Completing the square for a Coulomb-plus-quadratic potential in three dimensions

(a) A particle in three dimensions has H = −∇² + V with V = r²/4 − 16/r (ħ²/2m = 1). E₀ is its lowest energy. Bound E₀ from below by factorizing H, and from above by a trial state.
(b) As in (a), with V = r² − 16/r.

Bounds are rounded outwards (lower ones down, upper ones up). Gaps, and the percentages by which bounds miss, come from the rounded numbers as printed.

(a) The ground state has no node, so work among radial states. Here ∇²ψ = ψ″ + 2ψ′/r, with weight r².

For real W(r), integrating ‖ψ′ + Wψ‖² by parts gives H = A†A + U, with A = d/dr + W and U = V + div W − W², where div W = W′ + 2W/r (it is enough to treat ψ that vanish near r = 0). As A†A ≥ 0, E₀ ≥ inf U, and a number lies under U if the difference can be written with no negative term.

With W = br + a, U = (1/4 − b²)r² − 2abr + 3b − a² + (2a − 16)/r, and inf U is largest near a = 8.00 and b = 0.00586. For W = r/150 + 8,
  div W = 1/50 + 16/r and W² = r²/22500 + 8r/75 + 64
  U = 1406r²/5625 − 8r/75 − 3199/50
  U + 7999/125 = 1406r²/5625 − 8r/75 + 3/250 = (32/135)(r − 9/40)² + 218r²/16875 ≥ 0
so E₀ ≥ −7999/125 = −63.992.

Upper bound. The mean energy of any trial state is at least E₀. The state ψ = e^(−ar) has ⟨rⁿ⁺¹⟩/⟨rⁿ⟩ = (n + 3)/(2a), and kinetic energy a². So ⟨H⟩ = a² + 3/(4a²) − 16a, which has a minimum near a = 8.00, and a = 8 gives E₀ ≤ 64 + 3/256 − 128 = −16381/256 < −63.9882.

So −63.9920 ≤ E₀ ≤ −63.9882, a gap of 0.0059% of the kinetic energy (64.0). Numerically (uncertified) E₀ ≈ −63.98829. On the same scale the lower bound misses it by 0.0058%, and the upper by 0.00014%. In the numerical state, ⟨A†A⟩ makes up under 1% of E₀ + 7999/125 and ⟨U + 7999/125⟩ the rest.

(b) With W = br + a, U = (1 − b²)r² − 2abr + 3b − a² + (2a − 16)/r, and inf U is largest near a = 8.00 and b = 0.0234. For W = r/40 + 8,
  div W = 3/40 + 16/r and W² = r²/1600 + 2r/5 + 64
  U = 1599r²/1600 − 2r/5 − 2557/40
  U + 1919/30 = 1599r²/1600 − 2r/5 + 1/24 = (24/25)(r − 5/24)² + 63r²/1600 ≥ 0
so E₀ ≥ −1919/30 > −63.9667.

Upper bound. The state ψ = e^(−ar) has ⟨rⁿ⁺¹⟩/⟨rⁿ⟩ = (n + 3)/(2a), and kinetic energy a². So ⟨H⟩ = a² + 3/a² − 16a, which has a minimum near a = 8.01, and a = 8 gives E₀ ≤ 64 + 3/64 − 128 = −4093/64 < −63.9531.

So −63.9667 ≤ E₀ ≤ −63.9531, a gap of 0.021% of the kinetic energy (64.1). Numerically (uncertified) E₀ ≈ −63.95319. On the same scale the lower bound misses it by 0.021%, and the upper by 0.00014%. In the numerical state, ⟨A†A⟩ makes up under 1% of E₀ + 1919/30 and ⟨U + 1919/30⟩ the rest.